Order of two Bloch levels at Γ in a rectangular lattice with plane group pm

A particle in the infinite continuum has H = −∇² + V, with

V = −0.3 C₁ − 0.3 C₂ − 0.3 C₃
C₁ = cos y
C₂ = sin y
C₃ = cos x cos y

The coordinates are the phases bᵢ·r of the cell's reciprocal basis, so ∇² = ∂x² + 0.5∂y², with energies in units of ħ²b₁²/2m. Reciprocal vectors G = (h, j) have integer entries, and |G|² = h² + 0.5j².

At Bloch vector k = (0, 0), sector A is even under (x, y) → (−x, y). Sector B is odd under (−x, y). Bound their lowest levels, E_A and E_B, and Δ = E_B − E_A.

Bounds are rounded outwards (lower ones down, upper ones up). Percentages, and bounds on Δ for this V, come from the printed numbers.

Term by term V ≥ −(0.3×1 + 0.3×1 + 0.3×1) = −0.9, and subdividing the cell proves V ≥ v = −0.671.

Sector A has symmetrized waves of kinetic energy 0, 0.5, 0.5, …, of which eight are needed.

function | kinetic energy t | mean square
f₁ = 1 | 0 | 1
f₂ = cos y | 0.5 | 1/2
f₃ = sin y | 0.5 | 1/2
f₄ = cos x | 1 | 1/2
f₅ = cos x cos y | 1.5 | 1/4
f₆ = cos 2y | 2 | 1/2
f₇ = sin 2y | 2 | 1/2
f₈ = cos x cos 2y | 3 | 1/4

C₁f₁ = f₂
C₂f₁ = f₃
C₃f₁ = f₅
Vf₁ = −0.3 f₂ − 0.3 f₃ − 0.3 f₅
C₁f₂ = (1/2) f₁ + (1/2) f₆
C₂f₂ = (1/2) f₇
C₃f₂ = (1/2) f₄ + (1/2) f₈
Vf₂ = −0.15 f₁ − 0.15 f₄ − 0.15 f₆ − 0.15 f₇ − 0.15 f₈

So f₁ has energy θ = 0, and squared couplings (after normalization) w₂ = 0.3²/2 = 0.045, w₃ = 0.3²/2 = 0.045 and w₅ = 0.3²/4 = 0.0225. Orthogonal to f₁ and f₂, H ≥ t + v ≥ 0.5 − 0.671 = −0.171. So E = −0.342 is a lower bound if the Schur complement of H − E on f₁ and f₂ is nonnegative. Each other function lowers that by at most the product of its couplings over t + v − E, which leaves [[a, b], [b, c]], with
a = 0.342 − 0.045/0.171 − 0.0225/1.171 ≥ 0.0596
c = 0.421 − 0.01125/0.671 − 0.0225/1.671 − 0.005625/2.671 ≥ 0.3886
b = −0.15
As a > 0 and ac ≥ b², E_A ≥ −0.342. From above, f₁ + u f₂ has energy (−0.3 u + 0.25 u²)/(1 + 0.5 u²), and u = 0.52 gives E_A ≤ −0.077.

Sector B starts at t = 1, 1.5, 1.5, …, of which seven are needed.

function | t | mean square
g₁ = sin x | 1 | 1/2
g₂ = sin x sin y | 1.5 | 1/4
g₃ = sin x cos y | 1.5 | 1/4
g₄ = sin x sin 2y | 3 | 1/4
g₅ = sin x cos 2y | 3 | 1/4
g₆ = sin 2x cos y | 4.5 | 1/4
g₇ = sin 2x sin 2y | 6 | 1/4

C₁g₁ = g₃
C₂g₁ = g₂
C₃g₁ = (1/2) g₆
Vg₁ = −0.3 g₂ − 0.3 g₃ − 0.15 g₆
C₁g₂ = (1/2) g₄
C₂g₂ = (1/2) g₁ − (1/2) g₅
C₃g₂ = (1/4) g₇
Vg₂ = −0.15 g₁ − 0.15 g₄ + 0.15 g₅ − 0.075 g₇

Here θ = 1, and w₂ = 0.3²/2 = 0.045, w₃ = 0.3²/2 = 0.045 and w₆ = 0.15²/2 = 0.01125. Keeping g₁ and g₂, with E = 0.665 below 1.5 − 0.671:
a = 0.335 − 0.045/0.164 − 0.01125/3.164 ≥ 0.057
c = 0.4175 − 0.0225/1.664 − 0.0028125/4.664 ≥ 0.4033
b = −0.15
As a > 0 and ac ≥ b², E_B ≥ 0.665. From above, g₁ + u g₂ has energy (1 − 0.3 u + 0.75 u²)/(1 + 0.5 u²), and u = 0.52 gives E_B ≤ 0.923.

So far 0.742 ≤ Δ ≤ 1.265, which already puts A lower. Now let P project on a sector's n functions of least kinetic energy, listed above or not. Ritz's upper bound ignores the rest. Schur's lower bound keeps the couplings to them, but lowers V to −0.671 among them. Aronszajn's lowers W = V + 0.671 ≥ 0 to WP(PWP)⁻¹PW, and also bounds the second level, which Temple's inequality needs.

sector | n | Ritz (upper) | Schur | Aronszajn | Temple | (upper − best lower)/splitting | time
A | 1 | 0.00 | −0.41 | −0.33 | no bound | 33% | 4 ms
A | 3 | −0.140 | −0.170 | −0.168 | −0.213 | 2.8% | 3 ms
A | 8 | −0.1591 | −0.1610 | −0.1609 | −0.1666 | 0.18% | 3 ms
A | 19 | −0.16059143 | −0.16059194 | −0.16059193 | −0.16059817 | 4.9×10⁻⁵% | 4 ms
B | 1 | 1.00 | 0.60 | 0.68 | no bound | 32% | 3 ms
B | 3 | 0.8595 | 0.8501 | 0.8505 | 0.8266 | 0.89% | 4 ms
B | 8 | 0.85266 | 0.85230 | 0.85231 | 0.85010 | 0.035% | 4 ms
B | 19 | 0.85234637 | 0.85234586 | 0.85234587 | 0.85233864 | 4.9×10⁻⁵% | 5 ms

Hence 1.01293730 ≤ Δ ≤ 1.01293830, and A is lower. Among all the levels at this k (uncertified), E_A is band 1 and E_B is band 4.

First-order perturbation theory gives Δ = 1. Second order gives 0 − 0.09/0.5 − 0.0225/1.5 ≈ −0.195 for A, which is provably too low, by about 3.4% of |Δ|. For B it gives 1 − 0.09/0.5 − 0.01125/3.5 ≈ 0.817, which is provably too low, by about 3.5% of |Δ|.

With λV in place of V, the two unrounded second-order sums predict Δ ≈ 1 + 0.01179 λ².

λ | predicted | certified Δ
−1 | 1.01 | [1.01, 1.02]
0.25 | 1.00 | [1.00, 1.01]
0.5 | 1.00 | [1.00, 1.01]
1 | 1.01 | [1.01, 1.02]
2 | 1.05 | [1.05, 1.06]
4 | 1.19 | [1.20, 1.21]